The cost of spin 17 in Bi⁴⁵⁺

In atomic units and in the continuum, 38 electrons around a fixed charge 83 have H = Σ (pᵢ²/2 − 83/rᵢ) + Σ 1/rᵢⱼ, with 703 pairs. E is the lowest energy, and E′ the lowest with 36 spins up and 2 down (total spin at least 17). Bound Δ = E′ − E.

Final and intermediate bounds are rounded outwards (lower ones down, upper ones up), with their coefficients rounded in the safe direction. Percentages come from the printed numbers.

1. Bare shells. Each spin has n² places at −6889/(2n²). Freely filled, the shells hold 2, 8, 18, 10. At spin 17 they hold 1, 4, 9, 16, 6 up and 1, 1 down. Without repulsion,
E ≥ −(6889/2)·(2 + 8/4 + 18/9 + 10/16) = −365117/16 ≥ −22820,
E′ ≥ −(6889/2)·(2 + 5/4 + 9/9 + 16/16 + 6/25) ≥ −18911.

2. Screened shells. Let v = δ/(e^(δr) − 1). Lowering the centrifugal 1/r² to v² + δv makes −83v solvable (Eckart), with levels −(83/n − nδ/2)²/2 for all ℓ < n. Once n²δ ≥ 166 a level counts as 0, which is higher. The two fillings give at least
S = −(83 − δ/2)² − 4(83/2 − δ)² − 9(83/3 − 3δ/2)² = −20667 + 1162δ − 49δ²/2, if δ ≥ 83/8, which unbinds n = 4 and leaves 10 of the 38 at zero energy;
S′ = −(83 − δ/2)² − (5/2)(83/2 − δ)² − (9/2)(83/3 − 3δ/2)² − 8(83/4 − 2δ)² = −144669/8 + 1328δ − 359δ²/8, if δ ≥ 6.64, which unbinds n = 5 and leaves 6 of the 38 at zero energy.
A cloud with potential Q(1/r − v) turns p²/2 − 83/r into Q/83 of the screened operator plus 1 − Q/83 of the bare one, and each is filled separately.

3. Onsager's inequality. The kernel (1 − e^(−μr))/r < 1/r is positive definite, and completing its square about a potential u(r)/r with u(0) = 0 gives Σ 1/rᵢⱼ ≥ Σ u(rᵢ)/rᵢ − ½∫(u′² + u″²/μ²)dr − 19μ. For u = Q(1 − rv) the integral term is Q²(δ + δ³/(5μ²))(15 − π²)/36, and (15 − π²)/36 < 1/7. Here and below, the rows show each energy's best Q from a scan of integers, and one other.
Q = 38, μ = 1.6δ: E ≥ (38/83)S − (45/83)·22820 − (1444/7 + 1444/(35·1.6²) + 38·1.6/2)δ ≥ −21835 + 279.1δ − 11.22δ², at least −20102 for δ = 12.
Q = 43, μ = 1.8δ: E ≥ (43/83)S − (40/83)·22820 − (1849/7 + 1849/(35·1.8²) + 38·1.8/2)δ ≥ −21705 + 287.3δ − 12.70δ², at least −20082 for δ = 11.
Q = 38, μ = 1.6δ: E′ ≥ (38/83)S′ − (45/83)·18911 − (1444/7 + 1444/(35·1.6²) + 38·1.6/2)δ ≥ −18533 + 355.1δ − 20.55δ², at least −17000 for δ = 8.6.
Q = 42, μ = 1.7δ: E′ ≥ (42/83)S′ − (41/83)·18911 − (1764/7 + 1764/(35·1.7²) + 38·1.7/2)δ ≥ −18493 + 370.2δ − 22.71δ², at least −16985 for δ = 8.2.

4. Trial states. For this bound, take the fillings 1s² 2p⁶ 2s² 3d¹⁰ 3s² 3p⁶ 4f¹⁰ and 1s² 2p⁴ 2s¹ 3d⁵ 3s¹ 3p³ 4f⁷ 4s¹ 4p³ 4d⁵ 5g⁶, which needn't be the atom's own. Average over determinants and drop exchange. By Newton's theorem each pair repels by at most ⟨1/r⟩ of its later member, so each subshell sees a point charge Z* and can be hydrogenic. Within a nodeless one there is a further factor 1 − C(4n, 2n)/16ⁿ, at most 5/8 for 1s, 0.73 for 2p, 0.78 for 3d, 0.81 for 4f and 0.83 for 5g. Some combination of hydrogenic 3d and 4d is orthogonal to the 3d already chosen, and serves as 4d with energy at most −Z*²/32; likewise for 2s, 3s, 3p, 4s and 4p.
1s²: Z* = 83 − 5/16 = 82.6875, energy −2·82.6875²/2 ≤ −6837
2p⁶: Z* = 83 − 2 − 2.5·0.73 = 79.175, energy −6·79.175²/8 ≤ −4701
2s²: Z* = 83 − 8 − 0.5 = 74.5, energy −2·74.5²/8 ≤ −1387
3d¹⁰: Z* = 83 − 10 − 4.5·0.78 = 69.49, energy −10·69.49²/18 ≤ −2682
3s²: Z* = 83 − 20 − 0.5 = 62.5, energy −2·62.5²/18 ≤ −434
3p⁶: Z* = 83 − 22 − 2.5 = 58.5, energy −6·58.5²/18 ≤ −1140
4f¹⁰: Z* = 83 − 28 − 4.5·0.81 = 51.355, energy −10·51.355²/32 ≤ −824
The sum gives E ≤ −18005.
1s²: Z* = 83 − 5/16 = 82.6875, energy −2·82.6875²/2 ≤ −6837
2p⁴ (3↑, 1↓): Z* = 83 − 2 − 1.5·0.73 = 79.905, energy −4·79.905²/8 ≤ −3192
2s¹ (1↑, 0↓): Z* = 83 − 6 = 77, energy −77²/8 ≤ −741
3d⁵ (5↑, 0↓): Z* = 83 − 7 − 2·0.78 = 74.44, energy −5·74.44²/18 ≤ −1539
3s¹ (1↑, 0↓): Z* = 83 − 12 = 71, energy −71²/18 ≤ −280
3p³ (3↑, 0↓): Z* = 83 − 13 − 1 = 69, energy −3·69²/18 ≤ −793
4f⁷ (7↑, 0↓): Z* = 83 − 16 − 3·0.81 = 64.57, energy −7·64.57²/32 ≤ −912
4s¹ (1↑, 0↓): Z* = 83 − 23 = 60, energy −60²/32 ≤ −112
4p³ (3↑, 0↓): Z* = 83 − 24 − 1 = 58, energy −3·58²/32 ≤ −315
4d⁵ (5↑, 0↓): Z* = 83 − 27 − 2 = 54, energy −5·54²/32 ≤ −455
5g⁶ (6↑, 0↓): Z* = 83 − 32 − 2.5·0.83 = 48.925, energy −6·48.925²/50 ≤ −287
The sum gives E′ ≤ −15463.

Result: Δ ≥ 18005 − 16985 = 1020 and Δ ≤ 20082 − 15463 = 4619. So the ground state of Bi⁴⁵⁺ has spin at most 16. The bare shells alone give Δ ≥ −906, so the proof needs the screening. The interval from 1020 to 4619 is 92.1% as wide as the bare value of Δ, which step 1 puts at 22820 − 18911 = 3909. A numerical mean field gives −18731 and −15982, so Δ ≈ 2749 (uncertified).

Second case. The cost of spin 15 in Cm⁵⁸⁺. 38 electrons around a fixed charge 96 have H = Σ (pᵢ²/2 − 96/rᵢ) + Σ 1/rᵢⱼ, with 703 pairs. E is the lowest energy, and E′ the lowest with 34 spins up and 4 down (total spin at least 15).

1. Bare shells. Each spin has n² places at −4608/n². Freely filled, the shells hold 2, 8, 18, 10. At spin 15 they hold 1, 4, 9, 16, 4 up and 1, 3 down. Without repulsion,
E ≥ −4608·(2 + 8/4 + 18/9 + 10/16) = −30528,
E′ ≥ −4608·(2 + 7/4 + 9/9 + 16/16 + 4/25) ≥ −27234.

2. Screened shells. The two fillings give at least
S = −(96 − δ/2)² − 4(48 − δ)² − 9(32 − 3δ/2)² = −27648 + 1344δ − 49δ²/2, if δ ≥ 12, which unbinds n = 4 and leaves 10 of the 38 at zero energy;
S′ = −(96 − δ/2)² − (7/2)(48 − δ)² − (9/2)(32 − 3δ/2)² − 8(24 − 2δ)² = −26496 + 1632δ − 367δ²/8, if δ ≥ 7.68, which unbinds n = 5 and leaves 4 of the 38 at zero energy.

3. Onsager's inequality. The kernel (1 − e^(−μr))/r < 1/r is positive definite, and completing its square about a potential u(r)/r with u(0) = 0 gives Σ 1/rᵢⱼ ≥ Σ u(rᵢ)/rᵢ − ½∫(u′² + u″²/μ²)dr − 19μ.
Q = 38, μ = 1.6δ: E ≥ (19/48)S − (29/48)·30528 − (1444/7 + 1444/(35·1.6²) + 38·1.6/2)δ ≥ −29388 + 279.1δ − 9.698δ², at least −27382 for δ = 14.
Q = 43, μ = 1.8δ: E ≥ (43/96)S − (53/96)·30528 − (1849/7 + 1849/(35·1.8²) + 38·1.8/2)δ ≥ −29238 + 287.3δ − 10.98δ², at least −27359 for δ = 13.
Q = 38, μ = 1.6δ: E′ ≥ (19/48)S′ − (29/48)·27234 − (1444/7 + 1444/(35·1.6²) + 38·1.6/2)δ ≥ −26942 + 393.1δ − 18.16δ², at least −24816 for δ = 11.
Q = 43, μ = 1.8δ: E′ ≥ (43/96)S′ − (53/96)·27234 − (1849/7 + 1849/(35·1.8²) + 38·1.8/2)δ ≥ −26904 + 416.3δ − 20.55δ², at least −24796 for δ = 10.

4. Trial states.
1s²: Z* = 96 − 5/16 = 95.6875, energy −2·95.6875²/2 ≤ −9156
2p⁶: Z* = 96 − 2 − 2.5·0.73 = 92.175, energy −6·92.175²/8 ≤ −6372
2s²: Z* = 96 − 8 − 0.5 = 87.5, energy −2·87.5²/8 ≤ −1914
3d¹⁰: Z* = 96 − 10 − 4.5·0.78 = 82.49, energy −10·82.49²/18 ≤ −3780
3s²: Z* = 96 − 20 − 0.5 = 75.5, energy −2·75.5²/18 ≤ −633
3p⁶: Z* = 96 − 22 − 2.5 = 71.5, energy −6·71.5²/18 ≤ −1704
4f¹⁰: Z* = 96 − 28 − 4.5·0.81 = 64.355, energy −10·64.355²/32 ≤ −1294
The sum gives E ≤ −24853.
1s²: Z* = 96 − 5/16 = 95.6875, energy −2·95.6875²/2 ≤ −9156
2p⁶: Z* = 96 − 2 − 2.5·0.73 = 92.175, energy −6·92.175²/8 ≤ −6372
2s¹ (1↑, 0↓): Z* = 96 − 8 = 88, energy −88²/8 = −968
3d⁵ (5↑, 0↓): Z* = 96 − 9 − 2·0.78 = 85.44, energy −5·85.44²/18 ≤ −2027
3s¹ (1↑, 0↓): Z* = 96 − 14 = 82, energy −82²/18 ≤ −373
3p³ (3↑, 0↓): Z* = 96 − 15 − 1 = 80, energy −3·80²/18 ≤ −1066
4f⁷ (7↑, 0↓): Z* = 96 − 18 − 3·0.81 = 75.57, energy −7·75.57²/32 ≤ −1249
4s¹ (1↑, 0↓): Z* = 96 − 25 = 71, energy −71²/32 ≤ −157
4p³ (3↑, 0↓): Z* = 96 − 26 − 1 = 69, energy −3·69²/32 ≤ −446
4d⁵ (5↑, 0↓): Z* = 96 − 29 − 2 = 65, energy −5·65²/32 ≤ −660
5g⁴ (4↑, 0↓): Z* = 96 − 34 − 1.5·0.83 = 60.755, energy −4·60.755²/50 ≤ −295
The sum gives E′ ≤ −22769.

Result: Δ ≥ 24853 − 24796 = 57 and Δ ≤ 27359 − 22769 = 4590. So the ground state of Cm⁵⁸⁺ has spin at most 14. The bare shells alone give Δ ≥ −2381, so the proof needs the screening. The interval from 57 to 4590 is 138% as wide as the bare value of Δ, which step 1 puts at 30528 − 27234 = 3294. A numerical mean field gives −25738 and −23411, so Δ ≈ 2327 (uncertified).